Which occupied and virtual blocks of T1 and T2 matter: one N=N bond and one N–H σ bond of cis-diazene with its N2–N3–H4 angle at 75°

cis-diazene (H₂N₂, SMILES [H]/N=N\[H], with its heavy atoms numbered from the left), with its N2–N3–H4 angle set to 75°. Bond lengths in Å: N2–N3 1.20; N3–H4 1.04. We keep 6 electrons in 6 localized RHF/cc-pVDZ orbitals, and freeze the other 10. Filled in the mean field: 1 = σ(N2–N3), 2 = σ(N3–H4), 3 = π(N2–N3). Empty: 4 = π*(N2–N3), 5 = σ*(N3–H4), 6 = σ*(N2–N3).

H = Σ h_pq E_pq + ½ Σ (pq|rs)(E_pq E_rs − δ_qr E_ps), where E_pq = a_p†a_q + b_p†b_q, and a and b annihilate up and down electrons. Our bounds are for this finite model, defined by these rounded integrals, with h_pq = h_qp, (pq|rs) = (qp|rs) = (rs|pq) and all others zero. Repulsion integrals under 8 were replaced by their mean field. All energies are in millihartree.
h11 = −4312, h22 = −3422, h33 = −3134, h44 = −2841, h55 = −2475, h66 = −2683, h12 = −259, h15 = −132, h16 = 167, h25 = −349, h26 = 132, h34 = 201, h56 = 7
(11|11) = 899, (11|22) = 538, (11|33) = 612, (11|44) = 604, (11|55) = 498, (11|66) = 788, (22|22) = 737, (22|33) = 461, (22|44) = 481, (22|55) = 653, (22|66) = 526, (33|33) = 538, (33|44) = 547, (33|55) = 428, (33|66) = 582, (44|44) = 589, (44|55) = 445, (44|66) = 608, (55|55) = 651, (55|66) = 487, (66|66) = 760
(12|12) = 32, (13|13) = 71, (14|14) = 25, (15|15) = 19, (16|16) = 179, (23|23) = 20, (24|24) = 21, (25|25) = 165, (26|26) = 25, (34|34) = 169, (35|35) = 11, (36|36) = 31, (45|45) = 14, (46|46) = 42, (56|56) = 19
(11|15) = 46, (11|25) = 95, (11|26) = −32, (11|56) = −8, (22|12) = 49, (22|15) = 19, (22|16) = −94, (22|25) = 47, (22|26) = −30, (22|34) = −110, (22|56) = −16, (33|15) = 22, (33|25) = 69, (33|26) = −19, (44|15) = 20, (44|25) = 94, (44|26) = −15, (55|12) = 39, (55|15) = 11, (55|16) = −78, (55|25) = −10, (55|26) = −20, (55|34) = −87, (55|56) = −13, (66|15) = 35, (66|25) = 111, (66|26) = −22
(12|15) = 15, (12|25) = −13, (12|26) = −22, (12|56) = −18, (13|23) = 11, (13|24) = −13, (13|35) = 10, (13|46) = 49, (14|36) = 28, (15|25) = 11, (15|26) = −17, (15|56) = −14, (16|25) = −62, (16|26) = −13, (16|34) = 133, (16|56) = 11, (23|24) = −19, (23|35) = 10, (23|45) = −13, (24|35) = −12, (24|45) = 15, (24|46) = −9, (25|34) = −63, (26|34) = −12, (26|56) = 18, (35|45) = −11, (35|46) = 8

We want the energy E of the lowest singlet to within 0.3, using only some blocks of the three-index conditions. A block takes each factor from one class of the mean field's orbitals: occupied (o), {1,2,3}; virtual (v), {4,5,6}. The variational 2-RDM (two-electron reduced density matrix) lower bound, or bootstrap, is a semidefinite program. Its unknowns are the one- and two-body moments (expectation values), and it minimizes ⟨H⟩ under conditions that the true state meets. The moments that it finds, the minimizer, need not be those of any state. They can be taken real, and averaged over spin rotations and the changes of orbitals' signs that leave H unchanged. We start with the sum rules ⟨N⟩ = 6, ⟨E_pq N⟩ = 6⟨E_pq⟩ and ⟨S²⟩ = 0, and with ⟨O†O⟩ ≥ 0 for every O that removes two electrons (the P condition), adds two (Q) or moves one (G). At each step we try further conditions, shortlist them, and from that list keep the cheapest that meets the target, or else the cheapest that gains at least half as much as the best. A new block can be a matrix of its own, or share one with other blocks, which adds the entries between them. If it joins the last matrix that we kept, we count only the rise in cost.

For orbital 1, say, α1 = a1†a1, β1 = b1†b1, α1′ = 1 − α1, n1 = E11, m1 = 2 − n1, S1 is its spin, and z1 and d1 project on zero and double occupation. A configuration lists the number of electrons in each orbital. The upper bound comes from a trial state, here the lowest singlet eigenvector, at −13454.694. Its main configurations, with their weights rounded down, are 222000 94.1%, 220200 3.0%, 202020 0.97%, 121101 0.79%, 211110 0.34%, 022002 0.27%. Numbers are computed in floating point unless they are called proved. Proved bounds are rounded outwards. Unproved energies and gains can be off by 1 in their last digit, as we round them so that they add up. Working uses the printed numbers, an expectation value given without working uses the unrounded moments, and a 0 may be a small number rounded.

Step 1. P, Q and G give −13459.805, which leaves a gap of 5.111. We show a few of the moments, rounded, in units of 10⁻⁴. We mostly pick ones that differ a lot from the trial state's, or that a test below depends on.
moment | meaning | trial state | minimizer
z2 | σ(N3–H4) empty | 107 | 135
m2m3 | holes in σ(N3–H4) times holes in π(N2–N3) | 65 | 194
m2n4 | holes in σ(N3–H4) times electrons in π*(N2–N3) | 74 | 179
m3n4 | holes in π(N2–N3) times electrons in π*(N2–N3) | 1380 | 1551
m3n5 | holes in π(N2–N3) times electrons in σ*(N3–H4) | 61 | 179
E43² | a pair from π(N2–N3) to π*(N2–N3) | −3462 | −3647
E32E54 | electrons from σ(N3–H4) to π(N2–N3) and from π*(N2–N3) to σ*(N3–H4) | 323 | 436
Against the trial state, the minimizer changes the terms of H that move no electrons by +7.82. Among the others, it saves most on moving a pair from π(N2–N3) to π*(N2–N3) (−3.13), then a pair from σ(N3–H4) to σ*(N3–H4) (−2.69), then a pair from σ(N2–N3) to σ*(N2–N3) (−2.40).
With K = n4 + n5 + n6 electrons excited, ⟨K(K − 1)⟩/⟨K⟩ would be 1 for double excitations alone. It is 1.07 in the trial state and 1.37 in the minimizer, whose excitations come in larger bunches.

To find the numbered tests, we scan thousands of simple three-index inequalities at the minimizer, and pick a few that it breaks, favouring short ones with a large estimated gain.

Erdahl's T1 condition is ⟨O†O + OO†⟩ ≥ 0 for any sum O of products of three annihilators. The three-body terms cancel.
(1) This tests the amplitude for moving two electrons from π(N2–N3) and π*(N2–N3) to σ(N3–H4) and σ*(N3–H4) with the T1 operators u = b1a4a6, v = b2a4a5 and w = a3a4b4, writing (u,v) for ⟨u†v + vu†⟩.
(u,u) = ⟨β1α4α6 + β1′α4′α6′⟩ = ⟨β1′ − β1′α4 − β1′α6 + α4α6⟩ = 90 − 35 − 47 + 14 = 22
(v,v) = ⟨β2α4α5 + β2′α4′α5′⟩ = ⟨β2′ − β2′α4 − β2′α5 + α4α5⟩ = 155 − 49 − 133 + 30 = 3
(w,w) = ⟨α3α4β4 + α3′α4′β4′⟩ = ⟨α3′ − α3′α4 − α3′β4 + α4β4⟩ = 414 − 406 − 370 + 359 = −3, which is already impossible
(u,v) = ⟨a6†b1†b2a5⟩ = 12
(u,w) = ⟨−a6†b1†b4a3⟩ = 9
(v,w) = ⟨−a5†b2†b4a3⟩ = −16
For O = u − v − w, (O,O) = 22 + 3 + (−3) − 2(12) − 2(9) + 2(−16) = −52, which is impossible. The trial state gives 15.9.

T2 is like T1, but for products of a creator followed by two annihilators.
(2) This tests the amplitude for moving two electrons from σ(N3–H4) and π*(N2–N3) to π(N2–N3) and σ*(N3–H4) with the T2 operators u = b2†a2a5, v = b2†a3a4 and w = b3†a2a4.
(u,u) = ⟨α2β2′α5 + α2′β2α5′⟩ = ⟨α2′ − α2′β2′ − α2′α5 + β2′α5⟩ = 155 − 135 − 146 + 133 = 7
(v,v) = ⟨β2′α3α4 + β2α3′α4′⟩ = ⟨α3′ − β2′α3′ + β2′α4 − α3′α4⟩ = 414 − 55 + 49 − 406 = 2
(w,w) = ⟨α2β3′α4 + α2′β3α4′⟩ = ⟨α2′ − α2′β3′ − α2′α4 + β3′α4⟩ = 155 − 55 − 40 + 370 = 430
(u,v) = ⟨a2†a5†a4a3⟩ = −1
(u,w) = ⟨−a5†b3†b2a4⟩ = −89
(v,w) = ⟨−a3†b3†b2a2⟩ = −39
For O = 4u + 2v + w, (O,O) = 16(7) + 4(2) + 430 + 16(−1) + 8(−89) + 4(−39) = −334, which is impossible. The trial state gives 179.

A condition's cost is its number of Lagrange multipliers: one for an equation or inequality, and r(r + 1)/2 for each spin block with r rows, which makes 2034 for P, Q and G. Its least eigenvalue is that of its matrix at the current minimizer, in the moments' units, with a row for each distinct product of operators. Its gain is the rise in the bound when we add it and solve again.
condition | cost | least eigenvalue | gain
T1 on ooo | 37 | 9410 | 0.000
T1 on oov | 423 | −26 | 1.936
T1 on ovv | 423 | −32 | 1.734
T1 on vvv | 37 | 9410 | 0.000
T2 on o†oo | 423 | 2.7 | 0.000
T2 on o†ov | 1863 | −30 | 1.726
T2 on o†vv | 423 | 9389 | 0.000
T2 on v†oo | 423 | 9384 | 0.000
T2 on v†ov | 1863 | −28 | 1.779
T2 on v†vv | 423 | 1.2 | 0.000
We keep T1 on oov, and the gap falls to 3.175.

Step 2. The unit is now 10⁻⁵.
moment | meaning | trial state | minimizer
n4 | electrons in π*(N2–N3) | 7573 | 8273
z1 | σ(N2–N3) empty | 318 | 388
m2n4 | holes in σ(N3–H4) times electrons in π*(N2–N3) | 736 | 1566
m2n5 | holes in σ(N3–H4) times electrons in σ*(N3–H4) | 4678 | 5131
E43² | a pair from π(N2–N3) to π*(N2–N3) | −34616 | −35971
⟨K(K − 1)⟩/⟨K⟩ is 1.24, against 1.07 in the trial state.

(3) This tests the amplitude for moving two electrons from σ(N3–H4) and π*(N2–N3) to π(N2–N3) and σ*(N3–H4) with the T1 operators u = b2a3a5, v = a2b4a5 and w = a2b2a4.
(u,u) = ⟨β2α3α5 + β2′α3′α5′⟩ = ⟨α5 + β2′α3′ − β2′α5 − α3′α5⟩ = 1398 + 433 − 1201 − 261 = 369
(v,v) = ⟨α2β4α5 + α2′β4′α5′⟩ = ⟨α2′ − α2′β4 − α2′α5 + β4α5⟩ = 1533 − 441 − 1364 + 407 = 135
(w,w) = ⟨α2β2α4 + α2′β2′α4′⟩ = ⟨α4 + α2′β2′ − α2′α4 − β2′α4⟩ = 4137 + 1211 − 342 − 441 = 4565
(u,v) = ⟨−a2†b4†b2a3⟩ = −132
(u,w) = ⟨−a3†a5†a4a2⟩ = −1240
(v,w) = ⟨a5†b4†b2a4⟩ = −76
For O = 7u + 5v + 2w, (O,O) = 49(369) + 25(135) + 4(4565) + 70(−132) + 28(−1240) + 20(−76) = −5764, which is impossible. The trial state gives 4431.

(4) This tests the spins and occupations of σ(N2–N3), π(N2–N3) and σ*(N2–N3) with the T2 operators u = b1†a1a6, v = b2†a2a6 and w = b3†a3a6.
(u,u) = ⟨α1β1′α6 + α1′β1α6′⟩ = ⟨α1′ − α1′β1′ − α1′α6 + β1′α6⟩ = 869 − 388 − 795 + 433 = 119
(v,v) = ⟨α2β2′α6 + α2′β2α6′⟩ = ⟨α2′ − α2′β2′ − α2′α6 + β2′α6⟩ = 1533 − 1211 − 164 + 186 = 344
(w,w) = ⟨α3β3′α6 + α3′β3α6′⟩ = ⟨α3′ − α3′β3′ − α3′α6 + β3′α6⟩ = 4037 − 3419 − 204 + 360 = 774
(u,v) = ⟨−a1†b2†b1a2⟩ = −83
(u,w) = ⟨−a1†b3†b1a3⟩ = −253
(v,w) = ⟨−a2†b3†b2a3⟩ = −197
For O = 5u + 2v + 2w, (O,O) = 25(119) + 4(344) + 4(774) + 20(−83) + 20(−253) + 8(−197) = −849, which is impossible. The trial state gives 746.

From here on we list a block on its own only if its least eigenvalue is negative, and among the six lowest for single blocks. We try only a few shared matrices: up to five that add a block to the last matrix that we kept and, from step 3, up to two that pair new blocks of the other type, T1 or T2. Where there are more to choose from, we compare their least eigenvalues, and favour low ones. We solve with 12 conditions, and list 6.
condition | cost | least eigenvalue | gain
T1 on ovv | 423 | −108 | 0.352
T2 on o†ov | 1863 | −97 | 0.372
T2 on v†ov | 1863 | −84 | 0.379
T1 on oov and ooo in one matrix | 262 | −12 | 0.031
T1 on oov and ovv in one matrix | 1233 | −235 | 0.845
T1 on oov and vvv in one matrix | 262 | −65 | 0.430
We keep T1 on oov and vvv in one matrix, and the gap falls to 2.745.

Step 3. The unit is now 10⁻⁴.
moment | meaning | trial state | minimizer
d4 | π*(N2–N3) doubly occupied | 318 | 354
n4 | electrons in π*(N2–N3) | 757 | 824
m2n4 | holes in σ(N3–H4) times electrons in π*(N2–N3) | 74 | 156
S1·S4 | spin correlation of σ(N2–N3) and π*(N2–N3) | 20 | 27
E43² | a pair from π(N2–N3) to π*(N2–N3) | −3462 | −3567

(5) This tests the spins and occupations of σ(N2–N3), π(N2–N3) and π*(N2–N3) with the T2 operators u = b4†a3a4, v = b1†a1a3 and w = b5†a3a5.
(u,u) = ⟨α3α4β4′ + α3′α4′β4⟩ = ⟨α4 − α3′α4 + α3′β4 − α4β4⟩ = 412 − 391 + 351 − 354 = 18
(v,v) = ⟨α1β1′α3 + α1′β1α3′⟩ = ⟨β1′ − α1′β1′ + α1′α3′ − β1′α3′⟩ = 86 − 38 + 13 − 38 = 23
(w,w) = ⟨α3α5β5′ + α3′α5′β5⟩ = ⟨α5 − α3′α5 + α3′β5 − α5β5⟩ = 139 − 22 + 29 − 112 = 34
(u,v) = ⟨a1†b4†b1a4⟩ = −18
(u,w) = ⟨−a4†b5†b4a5⟩ = −18
(v,w) = ⟨a1†b5†b1a5⟩ = −4
For O = 4u + 3v + 2w, (O,O) = 16(18) + 9(23) + 4(34) + 24(−18) + 16(−18) + 12(−4) = −137, which is impossible. The trial state gives 92.

(6) This tests the amplitude for moving an electron from π(N2–N3) to π*(N2–N3) with the T1 operators u = a2b3a5, v = a2b4a5 and w = b2a4a5.
(u,u) = ⟨α2β3α5 + α2′β3′α5′⟩ = ⟨α5 + α2′β3′ − α2′α5 − β3′α5⟩ = 139 + 40 − 136 − 29 = 14
(v,v) = ⟨α2β4α5 + α2′β4′α5′⟩ = ⟨α2′ − α2′β4 − α2′α5 + β4α5⟩ = 155 − 44 − 136 + 37 = 12
(w,w) = ⟨β2α4α5 + β2′α4′α5′⟩ = ⟨β2′ − β2′α4 − β2′α5 + α4α5⟩ = 155 − 44 − 118 + 19 = 12
(u,v) = ⟨−b4†b3α2′ + b4†b3α5⟩ = −(−21) + (−12) = 9
(u,w) = ⟨−a4†b2†b3a2⟩ = −17
(v,w) = ⟨−a2†b4†b2a4⟩ = 10
For O = u − v + w, (O,O) = 14 + 12 + 12 − 2(9) + 2(−17) − 2(10) = −34, which is impossible. The trial state gives 16.7.

We solve with 12 conditions, and list 7.
condition | cost | least eigenvalue | gain
T1 on ovv | 423 | −8.0 | 0.251
T2 on o†ov | 1863 | −11 | 0.393
T2 on v†ov | 1863 | −8.6 | 0.287
T1 on oov, vvv and ooo in one matrix | 327 | −2.3 | 0.093
T1 on oov, vvv and ovv in one matrix | 1458 | −31 | 0.932
T2 on o†ov and v†ov in one matrix | 7371 | −21 | 0.823
T2 on o†oo and o†ov in one matrix | 3987 | −17 | 0.549
We keep T1 on oov, vvv and ovv in one matrix, and the gap falls to 1.813.

Step 4.
moment | meaning | trial state | minimizer
m3 | holes in π(N2–N3) | 755 | 786
n4 | electrons in π*(N2–N3) | 757 | 790
m3n4 | holes in π(N2–N3) times electrons in π*(N2–N3) | 1380 | 1441
E43² | a pair from π(N2–N3) to π*(N2–N3) | −3462 | −3547
E61E43 | electrons from σ(N2–N3) to σ*(N2–N3) and from π(N2–N3) to π*(N2–N3) | −1621 | −1664
Against the trial state, the minimizer changes the terms of H that move no electrons by +3.55. Among the others, it saves most on moving a pair from π(N2–N3) to π*(N2–N3) (−1.45), then two electrons from σ(N2–N3) and π(N2–N3) to π*(N2–N3) and σ*(N2–N3) (−1.19), then two electrons from σ(N3–H4) and π(N2–N3) to π*(N2–N3) and σ*(N3–H4) (−1.13).

We solve with 10 conditions, and list 5.
condition | cost | least eigenvalue | gain
T2 on o†ov | 1863 | −3.7 | 0.132
T2 on v†ov | 1863 | −3.7 | 0.117
T1 on oov, vvv, ovv and ooo in one matrix | 552 | −2.7 | 0.190
T2 on o†ov and v†oo in one matrix | 3987 | −8.9 | 0.336
T2 on o†vv and v†ov in one matrix | 3987 | −8.5 | 0.287
We keep T1 on oov, vvv, ovv and ooo in one matrix, and the gap falls to 1.623.

Step 5. The unit is now 10⁻⁵.
moment | meaning | trial state | minimizer
n4 | electrons in π*(N2–N3) | 7573 | 7843
z3 | π(N2–N3) empty | 3169 | 3294
S2·S6 | spin correlation of σ(N3–H4) and σ*(N2–N3) | 2 | 44
S5·S6 | spin correlation of σ*(N3–H4) and σ*(N2–N3) | −73 | −105
E61E43 | electrons from σ(N2–N3) to σ*(N2–N3) and from π(N2–N3) to π*(N2–N3) | −16214 | −16760

(7) This tests the spins and occupations of π(N2–N3), π*(N2–N3) and σ*(N2–N3) with the T2 operators u = b3†a3a4, v = b5†a4a5 and w = b6†a4a6.
(u,u) = ⟨α3β3′α4 + α3′β3α4′⟩ = ⟨α3′ − α3′β3′ − α3′α4 + β3′α4⟩ = 3901 − 3294 − 3783 + 3365 = 189
(v,v) = ⟨α4α5β5′ + α4′α5′β5⟩ = ⟨β5 + α4α5 − α4β5 − α5β5⟩ = 1359 + 71 − 227 − 1072 = 131
(w,w) = ⟨α4α6β6′ + α4′α6′β6⟩ = ⟨β6 + α4α6 − α4β6 − α6β6⟩ = 892 + 112 − 381 − 374 = 249
(u,v) = ⟨a3†b5†b3a5⟩ = −76
(u,w) = ⟨a3†b6†b3a6⟩ = −155
(v,w) = ⟨−a5†b6†b5a6⟩ = −70
For O = u + v + w, (O,O) = 189 + 131 + 249 + 2(−76) + 2(−155) + 2(−70) = −33, which is impossible. The trial state gives 71.

We solve with 8 conditions, and list 4.
condition | cost | least eigenvalue | gain
T2 on o†ov | 1863 | −36 | 0.119
T2 on v†ov | 1863 | −37 | 0.137
T2 on o†ov and v†oo in one matrix | 3987 | −90 | 0.331
T2 on o†vv and v†ov in one matrix | 3987 | −83 | 0.319
We keep T2 on o†ov and v†oo in one matrix, and the gap falls to 1.292.

Step 6. The unit is now 10⁻⁴.
moment | meaning | trial state | minimizer
m2 | holes in σ(N3–H4) | 273 | 286
n4 | electrons in π*(N2–N3) | 757 | 770
n5 | electrons in σ*(N3–H4) | 262 | 273
E52E43 | electrons from σ(N3–H4) to σ*(N3–H4) and from π(N2–N3) to π*(N2–N3) | 996 | 1050
E61E43 | electrons from σ(N2–N3) to σ*(N2–N3) and from π(N2–N3) to π*(N2–N3) | −1621 | −1674

We solve with 8 conditions, and list 5.
condition | cost | least eigenvalue | gain
T2 on v†ov | 1863 | −0.10 | 0.000
T2 on o†ov, v†oo and o†oo in one matrix | 2934 | −5.5 | 0.119
T2 on o†ov, v†oo and o†vv in one matrix | 2934 | −1.7 | 0.055
T2 on o†ov, v†oo and v†ov in one matrix | 7209 | −4.2 | 0.137
T2 on o†ov, v†oo and v†vv in one matrix | 2934 | −3.0 | 0.392
The last addition has cut the gain of T2 on v†ov from 0.137 to 0.000. We keep T2 on o†ov, v†oo and v†vv in one matrix, and the gap falls to 0.900.

Step 7.
moment | meaning | trial state | minimizer
m2 | holes in σ(N3–H4) | 273 | 286
n4 | electrons in π*(N2–N3) | 757 | 774
n5 | electrons in σ*(N3–H4) | 262 | 273
E52² | a pair from σ(N3–H4) to σ*(N3–H4) | −2019 | −2052
E52E43 | electrons from σ(N3–H4) to σ*(N3–H4) and from π(N2–N3) to π*(N2–N3) | 996 | 1032
Against the trial state, the minimizer changes the terms of H that move no electrons by +2.18. Among the others, it saves most on moving a pair from σ(N3–H4) to σ*(N3–H4) (−0.55), then two electrons from σ(N3–H4) and π(N2–N3) to π*(N2–N3) and σ*(N3–H4) (−0.46), then a pair from π(N2–N3) to π*(N2–N3) (−0.42).

We solve with 6 conditions, and list 3.
condition | cost | least eigenvalue | gain
T2 on o†ov, v†oo, v†vv and o†oo in one matrix | 3744 | −6.0 | 0.223
T2 on o†ov, v†oo, v†vv and o†vv in one matrix | 3744 | −1.5 | 0.050
T2 on o†ov, v†oo, v†vv and v†ov in one matrix | 8910 | −12 | 0.311
We keep T2 on o†ov, v†oo, v†vv and o†oo in one matrix, and the gap falls to 0.677.

We stop here, at our limit of seven steps.

T2′ extends T2 by letting each of its two squares add its own single annihilators, on any of the same orbitals, to O.
These seven additions cost 13360, and fall short of the target. Leaving out each matrix in turn would lose 0.549 and 0.946. For comparison, P, Q and G would leave 1.623 with all of T1 at a cost of 2695, or 0.210 with all of T2′ at a cost of 30201.

For the conditions that we kept, the Lagrange multipliers write H as a constant plus terms with nonnegative expectation values (a sum-of-squares certificate, too long to print). Rounding them and the trial state, checking in exact arithmetic and rounding the result outwards proves −13455.371 ≤ E ≤ −13454.694.
Evaluating the certificate in the trial state shows where the remaining gap is, rounded so as to add up: 0.004 in P, 0.069 in Q, 0.272 in G, 0.136 in T1 on oov, vvv, ovv and ooo in one matrix and 0.196 in T2 on o†ov, v†oo, v†vv and o†oo in one matrix.